At which order in the interaction does each density-matrix bound fail? The mercaptomethyl cation (H₂CSH⁺), (8e, 7o)

The model geometry is planar Cs, with these bond lengths in Å: C–S 1.62; C–H1 1.09; C–H2 1.09; S–H3 1.36. Angles: H1–C–S 117°, H2–C–S 124°, H3–S–C 99°. Dihedral: H1–C–S–H3 180°. H is the Coulomb Hamiltonian of 8 electrons in the 7 active orbitals of a ¹A′ CASSCF/cc-pVDZ solution, with 8 inner orbitals (7 a′, 1 a″) kept full. The orbitals listed are the canonical Hartree–Fock orbitals of this H. This finite model is defined by its integrals in double precision, and its lower bounds say nothing about the continuum.

Orbitals (Cs labels; main atomic weights):
1 (a′): σ(C–H); C 2s 44%, H2 1s 18%, H1 1s 15%
2 (a′): σ(C–H); C 2p 60%, H1 1s 24%
3 (a′): σ(C–S, C–H2); S 3p 47%, C 2p 25%
4 (a″): π(C–S); S 3p 69%, C 2p 30%
5 (a″): π*(C–S); C 2p 68%, S 3p 29%
6 (a′): σ*(C–H); H2 1s 35%, C 2s 29%, H1 1s 21%
7 (a′): σ*(C–H); H1 1s 36%, C 2p 34%

The determinant Φ with occupations |2222000⟩ lies at −436.8326 hartree. E is H's lowest singlet eigenvalue, in millihartree (mEh) from there, and −E will be called the correlation energy. Now let F be Φ's Fock operator and H(λ) = F + λ(H − F), with integrals again in double precision. E(λ) is its lowest singlet eigenvalue minus ⟨Φ|H(λ)|Φ⟩. How do the lower bounds on E(λ)/λ² depend on λ?

Energy bounds are rounded outwards (lower ones down, upper ones up). The gaps and percentages that follow come from the printed numbers.

⟨H⟩ is linear in the one- and two-electron density matrices (the moments), so its minimum under conditions that every state obeys is a lower bound, here certified in interval arithmetic. The minimizing moments are called the optimum. With annihilators a, occupations n = a†a and their total N, ⟨B†B⟩ ≥ 0 for any linear combination B of monomials aa (D), a†a† (Q) or a†a (G). For aaa (T1) or a†aa (T2), the three-electron terms cancel in ⟨B†B + BB†⟩ ≥ 0. The moments are spin-invariant, and obey the sum rules ⟨X(N − 8)⟩ = ⟨XS_z⟩ = 0 for X = 1 or a†a.

The orbital energies are −1133, −893, −820, −703, −161, 399, 473 mEh. As λ → 0, E/λ² tends to the MP2 energy. In it, moving electrons i,j → a,b gives −c(x² + y² − xy)/Δ, with the repulsion integrals x = (i,a|j,b) and y = (i,b|j,a), the rise Δ in orbital energies, and c = 1, 2 or 4 orderings of the indices. The largest terms are:
4,4 → 5,5: (4,5|4,5) = 116, so −116²/1084 = −12.4
1,2 → 6,7: (1,6|2,7) = −87 and (1,7|2,6) = −48, so −4×(87² + 48² − 87×48)/2898 = −7.9
2,2 → 7,7: (2,7|2,7) = 124, so −124²/2732 = −5.6
1,1 → 6,6: (1,6|1,6) = 99, so −99²/3064 = −3.2
2,4 → 5,7: (2,5|4,7) = 6 and (2,7|4,5) = 42, so −4×(6² + 42² − 6×42)/1908 = −3.2
1,4 → 5,6: (1,5|4,6) = −18 and (1,6|4,5) = −44, so −4×(18² + 44² − 18×44)/2074 = −2.8
2,2 → 6,6: (2,6|2,6) = 64, so −64²/2584 = −1.6
From unrounded integrals, all terms add up to −44.30 (uncertified).

Bounds on E/λ², from above by the numerically exact full-CI state Ψ, with each gap as a share of that correlation energy. Pauli caps each spin orbital at one electron, and – was not solved.
λ | weight of Φ | upper | D+Pauli | DQ | DG | DQG | DQG+T1 | DQG+T1+T2
1/32 | 0.99998 | −44.689 | −65547 (146574%) | −152.1 (240%) | −50.83 (14%) | −47.63 (6.6%) | −45.245 (1.2%) | –
1/16 | 0.99990 | −45.093 | −33157 (73430%) | −153.0 (239%) | −51.32 (14%) | −48.08 (6.6%) | −45.648 (1.2%) | –
1/8 | 0.9996 | −45.9313 | −16956 (36816%) | −154.8 (237%) | −52.33 (14%) | −49.00 (6.7%) | −46.488 (1.2%) | −45.9317 (0.00087%)
1/4 | 0.9982 | −47.7402 | −8837 (18411%) | −158.8 (233%) | −54.55 (14%) | −51.02 (6.9%) | −48.311 (1.2%) | −47.7419 (0.0036%)
1/2 | 0.9912 | −52.0135 | −4731 (8996%) | −168.6 (224%) | −59.89 (15%) | −55.85 (7.4%) | −52.678 (1.3%) | −52.0247 (0.022%)
1 | 0.939 | −64.8484 | −2603 (3914%) | −200.9 (210%) | −76.87 (19%) | −70.58 (8.8%) | −66.223 (2.1%) | −64.9523 (0.16%)
2 | 0.276 | −134.940 | −1513 (1021%) | −480 (256%) | −170.4 (26%) | −146.92 (8.9%) | −139.15 (3.1%) | −135.594 (0.48%)
−1/2 | 0.9953 | −39.0400 | −7069 (18007%) | −141.6 (263%) | −44.25 (13%) | −41.58 (6.5%) | −39.716 (1.7%) | −39.0444 (0.011%)
−1 | 0.985 | −35.1864 | −3811 (10731%) | −140.2 (298%) | −40.03 (14%) | −37.75 (7.3%) | −36.073 (2.5%) | −35.2077 (0.061%)
seconds at λ = 1 | – | – | 0.07 | 0.1 | 0.1 | 0.2 | 0.4 | 2.2

If a gap in E goes as λᵖ, then doubling λ multiplies the gap in E/λ² by 2ᵖ⁻².
conditions | λ | p
D+Pauli | 1/32 to 1/16 | 2 + log₂(33111.907/65502.311) = 1.0
DQ | 1/32 to 1/16 | 2 + log₂(107.907/107.411) = 2.0
DG | 1/32 to 1/16 | 2 + log₂(6.227/6.141) = 2.0
DQG | 1/32 to 1/16 | 2 + log₂(2.987/2.941) = 2.0
DQG+T1 | 1/32 to 1/16 | 2 + log₂(0.555/0.556) = 2.0
DQG+T1+T2 | 1/4 to 1/2 | 2 + log₂(0.0112/0.0017) = 4.7
To judge by these couplings: D+Pauli fails already at first order; DQ, DG, DQG and DQG+T1 get the second-order (MP2) term wrong; DQG+T1+T2 has an error that falls much faster than λ².

An eigenvalue is the least value of a condition's mean square over B with coefficients of norm 1. These are uncertified, like the moments below (– if above −10⁻⁵).
λ | 1/8 | 1/4 | 1/2 | 1 | 2 | −1/2 | −1
G at the DQ optimum | −0.0077 | −0.032 | −0.14 | −0.59 | −2.0 | −0.087 | −0.25
T1 at the DQG optimum | −0.00003 | −0.00014 | −0.00067 | −0.0037 | −0.055 | −0.00039 | −0.0011
T2 at the DQG optimum | −0.00005 | −0.00022 | −0.0010 | −0.0056 | −0.076 | −0.00053 | −0.0019

At λ = 1/4, the DQ optimum violates G, for example on orbitals 6, 7 [σ*(C–H)]. Take B₁ = a†₆↑a₇↓ and B₂ = a†₇↑a₆↓.
rounded mean of | Ψ | DQ
B₁†B₁ = (1−n₆↑)n₇↓ = n₇↓ − n₆↑n₇↓ | 0.0002 | −0.0003
B₂†B₂ = n₆↓(1−n₇↑) = n₆↓ − n₆↓n₇↑ | 0.0002 | −0.0003
B₁†B₂ = a†₇↓a₆↑a†₇↑a₆↓ = −a†₇↑a†₇↓a₆↓a₆↑ | −0.0001 | −0.0012
The last column's −0.0003 for B₁ is already impossible, and the cross term makes it worse. For B = B₁ + B₂, ⟨B†B⟩ = −0.0003 − 0.0003 − 2×0.0012 = −0.0030, against 0.0002 in Ψ.

At λ = 1/4, the DQG optimum violates T1, for example on orbitals 1, 2 [σ(C–H)] and 6, 7 [σ*(C–H)]. Take B₁ = a₇↓a₇↑a₁↑ and B₂ = a₇↑a₆↑a₂↓ (braces are anticommutators).
rounded mean of | Ψ | DQG
{B₁†, B₁} = n₁↑n₇↑n₇↓ + (1−n₁↑)(1−n₇↑)(1−n₇↓) = 1 − n₁↑ − n₇↑ − n₇↓ + n₁↑n₇↑ + n₁↑n₇↓ + n₇↑n₇↓ | 0.000356 | 0.000372
{B₂†, B₂} = n₂↓n₆↑n₇↑ + (1−n₂↓)(1−n₆↑)(1−n₇↑) | 0.000086 | 0.000016
{B₁†, B₂} = −[n₇↑ + (1−n₇↑)]a†₁↑a†₇↓a₆↑a₂↓ = −a†₁↑a†₇↓a₆↑a₂↓ | −0.000119 | −0.000151
In the last column the cross term's size exceeds the Cauchy–Schwarz limit √(0.000372×0.000016) = 0.000077. For B = B₁ + 2B₂, ⟨B†B + BB†⟩ = 0.000372 + 4×0.000016 − 4×0.000151 = −0.000168, against 0.000224 in Ψ.

At λ = 1/4, the DQG optimum violates T2, for example on orbitals 1, 2 [σ(C–H)], 5 [π*(C–S)] and 6, 7 [σ*(C–H)]. Take B₁ = a†₇↓a₆↓a₅↑ and B₂ = a†₂↓a₅↑a₁↓.
rounded mean of | Ψ | DQG
{B₁†, B₁} = n₅↑n₆↓(1−n₇↓) + (1−n₅↑)(1−n₆↓)n₇↓ = n₇↓ + n₅↑n₆↓ − n₅↑n₇↓ − n₆↓n₇↓ | 0.00034 | 0.00036
{B₂†, B₂} = n₁↓(1−n₂↓)n₅↑ + (1−n₁↓)n₂↓(1−n₅↑) | 0.00026 | 0.00005
{B₁†, B₂} = −[n₅↑ + (1−n₅↑)]a†₂↓a†₆↓a₇↓a₁↓ = −a†₂↓a†₆↓a₇↓a₁↓ | −0.00023 | −0.00022
In the last column the cross term's size exceeds the Cauchy–Schwarz limit √(0.00036×0.00005) = 0.00013. For B = B₁ + 2B₂, ⟨B†B + BB†⟩ = 0.00036 + 4×0.00005 − 4×0.00022 = −0.00032, against 0.00046 in Ψ.

At λ = 2, the DQ optimum violates G, for example on orbitals 1 [σ(C–H)], 4 [π(C–S)], 5 [π*(C–S)] and 6 [σ*(C–H)]. Take B₁ = a†₁↑a₄↑ and B₂ = a†₆↓a₅↓.
rounded mean of | Ψ | DQ
B₁†B₁ = (1−n₁↑)n₄↑ = n₄↑ − n₁↑n₄↑ | 0.072 | −0.029
B₂†B₂ = n₅↓(1−n₆↓) = n₅↓ − n₅↓n₆↓ | 0.459 | −0.042
B₁†B₂ = a†₄↑a₁↑a†₆↓a₅↓ = a†₄↑a†₆↓a₅↓a₁↑ | 0.119 | 0.398
The last column's −0.042 for B₂ is already impossible, and the cross term makes it worse. For B = B₁ − B₂, ⟨B†B⟩ = −0.029 − 0.042 − 2×0.398 = −0.867, against 0.293 in Ψ.

At λ = −1, the DG optimum violates Q, for example on orbitals 1 [σ(C–H)], 4 [π(C–S)] and 5 [π*(C–S)]. Take B₁ = a†₅↑a†₅↓, B₂ = a†₄↑a†₄↓ and B₃ = a†₁↑a†₁↓.
rounded mean of | Ψ | DG
B₁†B₁ = (1−n₅↑)(1−n₅↓) = 1 − n₅↑ − n₅↓ + n₅↑n₅↓ | 0.9899 | 0.9891
B₂†B₂ = (1−n₄↑)(1−n₄↓) = 1 − n₄↑ − n₄↓ + n₄↑n₄↓ | 0.0062 | 0.0066
B₃†B₃ = (1−n₁↑)(1−n₁↓) = 1 − n₁↑ − n₁↓ + n₁↑n₁↓ | 0.0013 | 0.0020
B₁†B₂ = a₅↓a₅↑a†₄↑a†₄↓ = a†₄↑a†₄↓a₅↓a₅↑ | 0.0778 | 0.0808
B₁†B₃ = a₅↓a₅↑a†₁↑a†₁↓ = a†₁↑a†₁↓a₅↓a₅↑ | 0.0222 | 0.0408
B₂†B₃ = a₄↓a₄↑a†₁↑a†₁↓ = a†₁↑a†₁↓a₄↓a₄↑ | 0.0019 | 0.0011
For B = B₁ − 7B₂ − 7B₃, the last column gives ⟨B†B⟩ = 0.9891 + 49×0.0066 + 49×0.0020 − 14×0.0808 − 14×0.0408 + 98×0.0011 = −0.1841, against 0.1436 in Ψ.

The DQ gap is 11 times the DG gap with repulsion (λ = 1), and 22 times it with attraction (λ = −1).